18 bosons on Haldane's sphere at 2l = 11 with softened Coulomb repulsion

N = 18 bosons share the 12 orbitals of one Landau level on a sphere, a finite shell with l = 11/2. That is one flux quantum above the value 2l = (2/3) N − 2 of the Read–Rezayi ν = 3/2 state. With n_m the number of pairs of angular momentum 2l − m (m even), and Haldane's pseudopotentials V_m as coefficients,
H = 0.2921 n₀ + 0.2428 n₂ + 0.2157 n₄ + 0.1998 n₆ + 0.1905 n₈ + 0.1858 n₁₀.
These are the rounded values for 1/√(r² + 9) (in units of e²/εℓ) in the n = 0 Landau level, with r the chord in magnetic lengths ℓ and radius √(11/2). There is no neutralizing background. Bound the ground-state energy E.

Bounds are rounded outwards (lower ones down, upper ones up), and the certificate's constant down. Gaps come from the printed numbers, and the shares of the excess are rounded to sum to 100%.

The 6 numbers n_m ≥ 0 sum to 153. Spread evenly over the pair states they give 36.594, the mean energy of all 3.5×10⁷ states. The occupations 401000900004 of the L_z orbitals give E ≤ 35.490. An unrestricted condensate (0.3 s) gives E ≤ 35.720. The best vector in 609,734 occupation states (110 s) gives E ≤ 35.086. Gaps to the best upper bound are given as shares of the 1.508 gained below that mean.

Minimizing ⟨H⟩ over mean n_m, under conditions that every state obeys, bounds E from below. The rank-k density multipole has the square G_k = 18 + 2 Σ R_k(m) n_m ≥ 0, where the 6j symbol in R_k(m) = 12(−1)^m{11/2 11/2 11−m; 11/2 11/2 k} makes it a polynomial in x = (11 − m)(12 − m)/71.5 − 1: R₁ = x, R₂ = (429 x² + 6 x − 143)/280.
With G₁ alone, the minimum 34.379 has n₂ = 864/17 and n₄ ≈ 102.18, where R₁ ≈ 0.259, −0.217 and G₁ = 0. Dually, with rounded multipliers, every V_m ≥ 0.2280 + 0.0570 R₁, and Σ R_k n_m ≥ −9, so E ≥ 153·0.2280 − 9·0.0570 ≥ 34.371.
With G₁ and G₂ alone, the minimum 34.905 has n₀ = 30/91, n₂ ≈ 113.04 and n₁₀ ≈ 39.63, where R₂ ≈ 0.604, −0.403, 0.916 and G₁ = G₂ = 0. Dually, again with rounded multipliers, every V_m ≥ 0.2324 + 0.0608 R₁ + 0.0135 R₂, so E ≥ 153·0.2324 − 9·0.0743 ≥ 34.888.
With G₁, …, G₃ alone, the minimum 35.047 has n₀ ≈ 16.37, n₂ ≈ 73.46, n₆ ≈ 42.55 and n₈ ≈ 20.62, where R₃ ≈ 0.363, −0.393, 0.408, −0.167 and G₁ = G₂ = G₃ = 0.
With G₁, …, G₄ alone, the minimum 35.048 has n₀ ≈ 16.68, n₂ ≈ 72.26, n₆ ≈ 49.29, n₈ ≈ 8.28 and n₁₀ ≈ 6.49, where R₄ ≈ 0.181, 0.055, −0.390, −0.176, 0.720 and G₁ = G₂ = G₃ = G₄ = 0.
Each row gives the bound, and the multipole that its minimum violates most, both from unrounded n_m.
conditions | E ≥ | gap | worst multipole | time
G_k, k ≤ 1 | 34.379 | 47% | G₂ = −114 | <1 ms
G_k, k ≤ 2 | 34.905 | 12% | G₃ = −136 | <1 ms
G_k, k ≤ 3 | 35.047 | 2.6% | G₄ = −8.4 | <1 ms
G_k, k ≤ 4 | 35.048 | 2.5% | all ≥ 0 | <1 ms
Onsager's choice, subtracting the potential's own multipole expansion, gives 35.040 (gap 3.1%).

A rounded certificate for the full linear program subtracts
0.02962 G₁ + 0.00635 G₂ + 0.00112 G₃ + 0.00011 G₄
from H, leaving the constant −0.669600 and pair energies ≥ 0.233445. So E ≥ 153·0.233445 − 0.669600 ≥ 35.047. The best trial state's excess of 0.039 over that sits, by unrounded values, in G₂ (44%), G₃ (40%), G₄ (9%) and G₁ (4%), with the other 3% in smaller terms. The unrounded certificate, which isn't printed, proves the stronger 35.048.

In all, 35.048 ≤ E ≤ 35.086, with the lower bound from the unrounded certificate.

The mean n_m at each optimum, and the structure factor from all the unrounded n_m (uncertified):
m | x | spread evenly | linear program | best trial
0 | 0.85 | 45.12 | 16.68 | 21.42
2 | 0.26 | 37.27 | 72.26 | 53.49
4 | −0.22 | 29.42 | 0 | 30.26
6 | −0.58 | 21.58 | 49.29 | 24.95
8 | −0.83 | 13.73 | 8.28 | 16.83
10 | −0.97 | 5.88 | 6.49 | 6.05
G_k/18 for k = 1, …, 11, linear program: 0, 0, 0, 0, 4.31, 5.90, 1.31, 0.79, 3.10, 2.85, 2.35.
Best trial: 0.003, 0.15, 0.75, 1.76, 2.92, 2.90, 2.70, 2.44, 2.38, 2.58, 2.48.

Adding ⟨H⟩ ≤ 35.086 and extremizing each quantity proves that every ground state has 16.67 ≤ ⟨n₀⟩ ≤ 25.46, 31.90 ≤ ⟨n₂⟩ ≤ 72.47, ⟨G₅⟩ ≤ 92.58 and G₁ ≤ 1.28. As L(L + 1) = 35.75 G₁, its angular momentum is L ≤ 6, out of a possible 99.